Temple's bound by hand for the lowest S level of charges −2, −1, +4 with masses 3, 2, ∞

Particles 1, 2 and 3 have charges −2, −1, +4 and masses 3, 2, ∞, and move in continuous space. With ħ = 1,
H = p₁²/6 + p₂²/4 − 8/r₁ − 4/r₂ + 2/r₁₂,
where r₁ and r₂ are measured from particle 3.
The S sector has L = 0 and even parity. Its continuum starts at E∞ = −96, the 1s energy of the pair (1, 3). Enclose its lowest level E₁ with a single exponential, relative to the binding energy B = E∞ − E₁.

Bounds are rounded outwards (lower ones down, upper ones up). Gaps and the final percentages come from the printed numbers.

The next level. Removing the positive term 2/r₁₂ lowers the first levels to −112 (1s1s), −100 (1s2s), −880/9 (1s3s) and −97 (1s4s). On 1s1s, 1s2s and 1s3s, r₁₂ has the matrix D ≈ [0.20020, −0.067342, −0.029167; −0.067342, 0.75333, −0.23047; −0.029167, −0.23047, 1.6890], and by Cauchy–Schwarz 1/r₁₂ is at least the operator that is D⁻¹ on them and 0 elsewhere (Bazley's projection). Adding 2D⁻¹ to their energies gives [−101.6185, 1.0257, 0.3192; 1.0257, −97.1281, 0.4096; 0.3192, 0.4096, −96.5322], with eigenvalues −101.851, −97.219 and −96.209. 1s4s and the higher states stay put, so, rounding down, E₂ ≥ −97.22. With no level in between, (H − E₁)(H + 97.22) ≥ 0, which is Temple's E₁ ≥ ⟨H⟩ − σ²/(−97.22 − ⟨H⟩) for a state with ⟨H⟩ < −97.22 and variance σ².

An uncorrelated function. Take φ = exp(−24r₁ − r₂), with θᵢ the angle at particle i:
Hφ/φ = −96.25 − 3.5/r₂ + 2/r₁₂.
Here ⟨1/r₂⟩ = 1 and ⟨1/r₁₂⟩ = 0.996864, so ⟨H⟩ ≈ −96.2500 − 3.5000 + 1.9937 = −97.7563, which rounds up to −97.756. Also ⟨1/r₁₂²⟩ ≈ 1.966, ⟨1/r₂²⟩ = 2 and ⟨1/(r₂r₁₂)⟩ = 1.8816. The covariances of 1/r₂ and 1/r₁₂ are
[1.00, 0.885; 0.885, 0.972].
Weighted by the coefficients in Hφ/φ, the diagonal gives 12.25 + 3.89 and the cross terms −12.39, so σ² ≈ 3.75. Subtracting 3.75/0.536 gives −104.76 ≤ E₁ ≤ −97.756.

A correlated function. Take φ = exp(−24r₁ − 1.5r₂ + 0.1r₁₂):
Hφ/φ = −2897/30 − 3.25/r₂ + 23/(12r₁₂) + 0.8 cos θ₁ + 0.075 cos θ₂.
Here ⟨1/r₂⟩ ≈ 1.40059, ⟨1/r₁₂⟩ ≈ 1.39114, ⟨cos θ₁⟩ ≈ 0.0621306 and ⟨cos θ₂⟩ ≈ 0.994090, so ⟨H⟩ ≈ −96.56667 − 4.55192 + 2.66635 + 0.04970 + 0.07456 = −98.32798, which rounds up to −98.327. The covariances of 1/r₂, 1/r₁₂, cos θ₁ and cos θ₂ are
[1.96661, 1.65335, 0.0688897, −0.0247636; 1.65335, 1.86392, −0.00148617, −0.0237787; 0.0688897, −0.00148617, 0.332438, −9.90781e-4; −0.0247636, −0.0237787, −9.90781e-4, 0.00102848].
Weighted by the coefficients in Hφ/φ, the diagonal gives 20.7723 + 6.8473 + 0.2128 + 0.000006 and the cross terms −20.9557, so σ² ≈ 6.877. Subtracting 6.877/1.107 gives −104.54 ≤ E₁ ≤ −98.327.

For scale, a separate calculation with 91 Hylleraas terms gives −100.4570 ≤ E₁ ≤ −100.4534, whose upper end gives B ≈ 4.45. These are several choices of exp(−αr₁ − βr₂ + γr₁₂), some tuned on a coarse grid:
choice | α, β, γ | E₁ ≤ | σ² | E₁ ≥ | gap/B
hydrogenic | 24, 8, 0 | −97.75 | 161 | −402 | 68
tuned for ⟨H⟩ at γ = 0 | 24, 4.5, 0 | −100.35 | 41.3 | −113.55 | 3.0
tuned for Temple at γ = 0 | 24, 1, 0 | −97.756 | 3.75 | −104.76 | 1.6
tuned for ⟨H⟩ | 24, 5, 0.45 | −100.39 | 27.85 | −109.18 | 2.0
tuned for Temple | 24, 1.5, 0.1 | −98.327 | 6.877 | −104.54 | 1.4
exact cusps | 24, 8, 2.4 | −99.455 | 108 | −147.8 | 11

One more term, ψ = (1 + t f) exp(−24r₁ − 1.5r₂ + 0.1r₁₂), with t chosen for the lower bound:
f | t | E₁ ≤ | σ² | E₁ ≥ | gap/B
r₂ | 0.47 | −97.902 | 4.327 | −104.25 | 1.4
The table leaves out f = r₁₂, r₁₂², r₁r₂ cos θ₃, (r₁ − r₂)², r₁r₂, r₁, r₂² and (r₁₂ − r₂), each of which removes under 3% of the lower bound's error. For f = r₂, in Lehmann's form, E₁ ≥ −97.22 + ‖(H + 97.22)ψ‖²/⟨ψ|H + 97.22|ψ⟩ ≈ −97.22 − (8.104 + 5.900t + 1.635t²)/(1.108 + 1.036t + 0.02387t²), which at t = 0.47 is at least −104.25.

Measured from −100.4534, that function's upper bound is 57% of B higher and its lower bound 85% lower, against 260% without repulsion. Bazley's small matrix itself gives E₁ ≥ −101.86, which is 32% lower, and so beats every Temple bound from these one- and two-term functions.